From DQ towards DQG, one inequality at a time: quartet KGe, (3e, 6o)

The bond length is set to 3.09 Å. H is the Coulomb Hamiltonian of 3 electrons in the 6 natural orbitals of a ⁴A₂ CASSCF/def2-SVP solution, with 24 inner orbitals (13 a₁, 1 a₂, 5 b₁, 5 b₂) kept full. This finite model is defined by its integrals in double precision, and its lower bounds say nothing about the continuum.

Orbitals (C2v labels; outer means beyond the valence shells):
1 (b₁), 2 (b₂): Ge 4pπ
3 (a₁): Ge 4pσ
4 (a₁): outer Ge dσ
5 (b₁), 6 (b₂): outer π

The determinant Φ with occupations |111000⟩ and unpaired spins up lies at −2674.1722 hartree. E is H's lowest quartet eigenvalue, in millihartree (mEh) from there, and −E will be called the correlation energy. Starting from the DQ lower bound, how much does each short violated inequality of type G buy?

Energy bounds are rounded outwards (lower ones down, upper ones up). The gaps and percentages that follow come from the printed numbers.

⟨H⟩ is linear in the one- and two-electron density matrices (the moments), so its minimum under conditions that every state obeys is a lower bound, here certified in interval arithmetic. The minimizing moments are called the optimum. With annihilators a, occupations n = a†a and their total N, ⟨B†B⟩ ≥ 0 for any linear combination B of monomials aa (D), a†a† (Q) or a†a (G). With S_z = S = 3/2, the sum rules are ⟨X(N↑ − 3)⟩ = ⟨XN↓⟩ = ⟨XS₊⟩ = 0 for X = 1 or a†a.

Full CI (8 ⁴A₂ functions) gives a state Ψ with the leading weights |111000⟩ 0.9925, |010110⟩ 0.0029, |100101⟩ 0.0029, |001011⟩ 0.0015 and occupations 0.996, 0.996, 0.994, 0.006, 0.004, 0.004. Ψ proves E ≤ −6.3851 and is numerically exact, so a lower bound's gap to that is its own slack. DQ gives E ≥ −13.11, a gap of 105% of the correlation energy, and DQG gives E ≥ −6.4174 (0.51%, in 0.08 s). Each step below finds a few monomials that expose a violation in the last optimum, imposes the condition on all their combinations (a small block of its matrix), and minimizes again. Progress is given as a share of the way from DQ to DQG. Moments are uncertified, and those of the DQ optimum include the occupations 0.989, 0.989, 0.989, 0.011, 0.011, 0.011.

Step 1. The optimum violates G on orbitals 1, 2 [Ge 4pπ], 3 [Ge 4pσ], 4 [outer Ge dσ] and 5, 6 [outer π]. Take B₁ = a†₆↑a₂↑, B₂ = a†₄↑a₃↑ and B₃ = a†₁↑a₅↑.
rounded mean of | Ψ | DQ
B₁†B₁ = n₂↑(1−n₆↑) = n₂↑ − n₂↑n₆↑ | 0.996 | 0.989
B₂†B₂ = n₃↑(1−n₄↑) = n₃↑ − n₃↑n₄↑ | 0.994 | 0.989
B₃†B₃ = (1−n₁↑)n₅↑ = n₅↑ − n₁↑n₅↑ | 0.004 | 0.011
B₁†B₂ = a†₂↑a₆↑a†₄↑a₃↑ = −a†₂↑a†₄↑a₆↑a₃↑ | −0.002 | 0.000
B₁†B₃ = a†₂↑a₆↑a†₁↑a₅↑ = a†₁↑a†₂↑a₆↑a₅↑ | −0.039 | −0.103
B₂†B₃ = a†₃↑a₄↑a†₁↑a₅↑ = −a†₁↑a†₃↑a₅↑a₄↑ | 0.054 | 0.103
For B = B₁ − B₂ + 7B₃, the last column gives ⟨B†B⟩ = 0.989 + 0.989 + 49×0.011 − 2×0.000 − 14×0.103 − 14×0.103 = −0.367, against 0.888 in Ψ. Then E ≥ −10.28, up by 2.83, and 42% of the way.

Step 2. The optimum violates G on orbitals 1, 2 [Ge 4pπ], 3 [Ge 4pσ], 4 [outer Ge dσ] and 5, 6 [outer π]. Take B₁ = a†₄↑a₃↑, B₂ = a†₁↑a₅↑ and B₃ = a†₂↑a₆↑.
rounded mean of | Ψ | after step 1
B₁†B₁ = n₃↑(1−n₄↑) = n₃↑ − n₃↑n₄↑ | 0.994 | 0.993
B₂†B₂ = (1−n₁↑)n₅↑ = n₅↑ − n₁↑n₅↑ | 0.004 | 0.013
B₃†B₃ = (1−n₂↑)n₆↑ = n₆↑ − n₂↑n₆↑ | 0.004 | 0.007
B₁†B₂ = a†₃↑a₄↑a†₁↑a₅↑ = −a†₁↑a†₃↑a₅↑a₄↑ | 0.054 | 0.082
B₁†B₃ = a†₃↑a₄↑a†₂↑a₆↑ = −a†₂↑a†₃↑a₆↑a₄↑ | 0.054 | 0.083
B₂†B₃ = a†₅↑a₁↑a†₂↑a₆↑ = −a†₂↑a†₅↑a₆↑a₁↑ | 0.003 | −0.003
For B = B₁ − 4B₂ − 5B₃, the last column gives ⟨B†B⟩ = 0.993 + 16×0.013 + 25×0.007 − 8×0.082 − 10×0.083 − 40×0.003 = −0.230, against 0.306 in Ψ. Then E ≥ −9.54, up by 0.74, and 53% of the way.

Step 3. The optimum violates G on orbitals 1, 2 [Ge 4pπ], 3 [Ge 4pσ], 4 [outer Ge dσ] and 5, 6 [outer π]. Take B₁ = a†₆↑a₂↑, B₂ = a†₅↑a₁↑ and B₃ = a†₃↑a₄↑.
rounded mean of | Ψ | after step 2
B₁†B₁ = n₂↑(1−n₆↑) = n₂↑ − n₂↑n₆↑ | 0.996 | 0.993
B₂†B₂ = n₁↑(1−n₅↑) = n₁↑ − n₁↑n₅↑ | 0.996 | 0.989
B₃†B₃ = (1−n₃↑)n₄↑ = n₄↑ − n₃↑n₄↑ | 0.006 | 0.006
B₁†B₂ = a†₂↑a₆↑a†₅↑a₁↑ = −a†₂↑a†₅↑a₆↑a₁↑ | 0.003 | 0.003
B₁†B₃ = a†₂↑a₆↑a†₃↑a₄↑ = −a†₂↑a†₃↑a₆↑a₄↑ | 0.054 | 0.077
B₂†B₃ = a†₁↑a₅↑a†₃↑a₄↑ = −a†₁↑a†₃↑a₅↑a₄↑ | 0.054 | 0.077
For B = B₁ + B₂ − 10B₃, the last column gives ⟨B†B⟩ = 0.993 + 0.989 + 100×0.006 + 2×0.003 − 20×0.077 − 20×0.077 = −0.492, against 0.438 in Ψ. Then E ≥ −7.97, up by 1.57, and 77% of the way.

Step 4. The optimum violates G on orbitals 1, 2 [Ge 4pπ], 3 [Ge 4pσ], 4 [outer Ge dσ] and 5, 6 [outer π]. Take B₁ = a†₆↑a₂↑, B₂ = a†₁↑a₅↑ and B₃ = a†₃↑a₄↑.
rounded mean of | Ψ | after step 3
B₁†B₁ = n₂↑(1−n₆↑) = n₂↑ − n₂↑n₆↑ | 0.9955 | 0.9944
B₂†B₂ = (1−n₁↑)n₅↑ = n₅↑ − n₁↑n₅↑ | 0.0045 | 0.0080
B₃†B₃ = (1−n₃↑)n₄↑ = n₄↑ − n₃↑n₄↑ | 0.0059 | 0.0073
B₁†B₂ = a†₂↑a₆↑a†₁↑a₅↑ = a†₁↑a†₂↑a₆↑a₅↑ | −0.0388 | −0.0714
B₁†B₃ = a†₂↑a₆↑a†₃↑a₄↑ = −a†₂↑a†₃↑a₆↑a₄↑ | 0.0541 | 0.0664
B₂†B₃ = a†₅↑a₁↑a†₃↑a₄↑ = −a†₃↑a†₅↑a₄↑a₁↑ | −0.0021 | 0.0047
For B = B₁ + 5B₂ − 5B₃, the last column gives ⟨B†B⟩ = 0.9944 + 25×0.0080 + 25×0.0073 − 10×0.0714 − 10×0.0664 − 50×0.0047 = −0.2361, against 0.4315 in Ψ. Then E ≥ −7.67, up by 0.30, and 81% of the way.

Step 5. The optimum violates G on orbitals 1, 2 [Ge 4pπ], 3 [Ge 4pσ], 4 [outer Ge dσ] and 5, 6 [outer π]. Take B₁ = a†₅↑a₁↑, B₂ = a†₃↑a₄↑ and B₃ = a†₂↑a₆↑.
rounded mean of | Ψ | after step 4
B₁†B₁ = n₁↑(1−n₅↑) = n₁↑ − n₁↑n₅↑ | 0.9955 | 0.9923
B₂†B₂ = (1−n₃↑)n₄↑ = n₄↑ − n₃↑n₄↑ | 0.0059 | 0.0070
B₃†B₃ = (1−n₂↑)n₆↑ = n₆↑ − n₂↑n₆↑ | 0.0045 | 0.0047
B₁†B₂ = a†₁↑a₅↑a†₃↑a₄↑ = −a†₁↑a†₃↑a₅↑a₄↑ | 0.0541 | 0.0586
B₁†B₃ = a†₁↑a₅↑a†₂↑a₆↑ = a†₁↑a†₂↑a₆↑a₅↑ | −0.0388 | −0.0645
B₂†B₃ = a†₄↑a₃↑a†₂↑a₆↑ = −a†₂↑a†₄↑a₆↑a₃↑ | −0.0021 | 0.0020
For B = B₁ − 5B₂ + 7B₃, the last column gives ⟨B†B⟩ = 0.9923 + 25×0.0070 + 49×0.0047 − 10×0.0586 − 14×0.0645 − 70×0.0020 = −0.2314, against 0.4263 in Ψ. Then E ≥ −7.48, up by 0.19, and 84% of the way.

Step 6. The optimum violates G on orbitals 1, 2 [Ge 4pπ], 3 [Ge 4pσ], 4 [outer Ge dσ] and 5, 6 [outer π]. Take B₁ = a†₅↑a₁↑, B₂ = a†₄↑a₃↑ and B₃ = a†₂↑a₆↑.
rounded mean of | Ψ | after step 5
B₁†B₁ = n₁↑(1−n₅↑) = n₁↑ − n₁↑n₅↑ | 0.9955 | 0.9934
B₂†B₂ = n₃↑(1−n₄↑) = n₃↑ − n₃↑n₄↑ | 0.9941 | 0.9929
B₃†B₃ = (1−n₂↑)n₆↑ = n₆↑ − n₂↑n₆↑ | 0.0045 | 0.0047
B₁†B₂ = a†₁↑a₅↑a†₄↑a₃↑ = −a†₁↑a†₄↑a₅↑a₃↑ | −0.0021 | −0.0006
B₁†B₃ = a†₁↑a₅↑a†₂↑a₆↑ = a†₁↑a†₂↑a₆↑a₅↑ | −0.0388 | −0.0589
B₂†B₃ = a†₃↑a₄↑a†₂↑a₆↑ = −a†₂↑a†₃↑a₆↑a₄↑ | 0.0541 | 0.0630
For B = B₁ − B₂ + 12B₃, the last column gives ⟨B†B⟩ = 0.9934 + 0.9929 + 144×0.0047 + 2×0.0006 − 24×0.0589 − 24×0.0630 = −0.2613, against 0.4122 in Ψ. Then E ≥ −6.91, up by 0.57, and 93% of the way.

Step 7. The optimum violates G on orbitals 1, 2 [Ge 4pπ] and 6 [outer π]. Take B₁ = a†₁↑a₆↑ and B₂ = a†₁↑a₂↑.
rounded mean of | Ψ | after step 6
B₁†B₁ = (1−n₁↑)n₆↑ = n₆↑ − n₁↑n₆↑ | 0.00152 | 0.00257
B₂†B₂ = (1−n₁↑)n₂↑ = n₂↑ − n₁↑n₂↑ | 0.00295 | 0.00216
B₁†B₂ = (1 − n₁↑)a†₆↑a₂↑ | −0.00007 | −0.00246
In the last column the cross term's size exceeds the Cauchy–Schwarz limit √(0.00257×0.00216) = 0.00236. For B = B₁ + B₂, ⟨B†B⟩ = 0.00257 + 0.00216 − 2×0.00246 = −0.00019, against 0.00433 in Ψ. Then E ≥ −6.91, with no visible gain.

Step 8. The optimum violates G on orbitals 1, 2 [Ge 4pπ] and 5 [outer π]. Take B₁ = a†₂↑a₅↑ and B₂ = a†₂↑a₁↑.
rounded mean of | Ψ | after step 7
B₁†B₁ = (1−n₂↑)n₅↑ = n₅↑ − n₂↑n₅↑ | 0.00152 | 0.00225
B₂†B₂ = n₁↑(1−n₂↑) = n₁↑ − n₁↑n₂↑ | 0.00295 | 0.00216
B₁†B₂ = (1 − n₂↑)a†₅↑a₁↑ | −0.00007 | −0.00260
In the last column the cross term's size exceeds the Cauchy–Schwarz limit √(0.00225×0.00216) = 0.00220. For B = B₁ + B₂, ⟨B†B⟩ = 0.00225 + 0.00216 − 2×0.00260 = −0.00079, against 0.00433 in Ψ. Then E ≥ −6.91, with no visible gain.

Step 9. The optimum violates G on orbitals 1, 2 [Ge 4pπ] and 5, 6 [outer π]. Take B₁ = a†₅↑a₂↑, B₂ = a†₁↑a₆↑ and B₃ = a†₁↑a₂↑.
rounded mean of | Ψ | after step 8
B₁†B₁ = n₂↑(1−n₅↑) = n₂↑ − n₂↑n₅↑ | 0.99258 | 0.99192
B₂†B₂ = (1−n₁↑)n₆↑ = n₆↑ − n₁↑n₆↑ | 0.00152 | 0.00249
B₃†B₃ = (1−n₁↑)n₂↑ = n₂↑ − n₁↑n₂↑ | 0.00295 | 0.00226
B₁†B₂ = a†₂↑a₅↑a†₁↑a₆↑ = −a†₁↑a†₂↑a₆↑a₅↑ | 0.03884 | 0.04260
B₁†B₃ = −n₂↑a†₁↑a₅↑ | −0.00007 | −0.02291
B₂†B₃ = (1 − n₁↑)a†₆↑a₂↑ | −0.00007 | −0.00237
For B = B₁ − 25B₂ − 17B₃, the last column gives ⟨B†B⟩ = 0.99192 + 625×0.00249 + 289×0.00226 − 50×0.04260 + 34×0.02291 − 850×0.00237 = −0.16425, against 0.79601 in Ψ. Then E ≥ −6.91, with no visible gain.

Step 10. The optimum violates G on orbitals 1, 2 [Ge 4pπ] and 5, 6 [outer π]. Take B₁ = a†₆↑a₁↑, B₂ = a†₂↑a₁↑ and B₃ = a†₂↑a₅↑.
rounded mean of | Ψ | after step 9
B₁†B₁ = n₁↑(1−n₆↑) = n₁↑ − n₁↑n₆↑ | 0.99258 | 0.99216
B₂†B₂ = n₁↑(1−n₂↑) = n₁↑ − n₁↑n₂↑ | 0.00295 | 0.00232
B₃†B₃ = (1−n₂↑)n₅↑ = n₅↑ − n₂↑n₅↑ | 0.00152 | 0.00220
B₁†B₂ = −n₁↑a†₂↑a₆↑ | −0.00007 | −0.01717
B₁†B₃ = a†₁↑a₆↑a†₂↑a₅↑ = −a†₁↑a†₂↑a₆↑a₅↑ | 0.03884 | 0.04261
B₂†B₃ = (1 − n₂↑)a†₁↑a₅↑ | −0.00007 | −0.00226
For B = B₁ − 13B₂ − 21B₃, the last column gives ⟨B†B⟩ = 0.99216 + 169×0.00232 + 441×0.00220 + 26×0.01717 − 42×0.04261 − 546×0.00226 = −0.22272, against 0.49377 in Ψ. Then E ≥ −6.91, with no visible gain.

At step 10, withdrawing the block of step 1, 2, 3, 4, 5, 6, 7, 8, 9 or 10 would cost 0.57, 0.27, 1.32, 0.12, 0.12, 0.57, under 0.01, under 0.01, under 0.01 or under 0.01 mEh. After step 10 the search finds nothing more to add. After step 10, the whole matrix still has an eigenvalue of −0.0069 in G.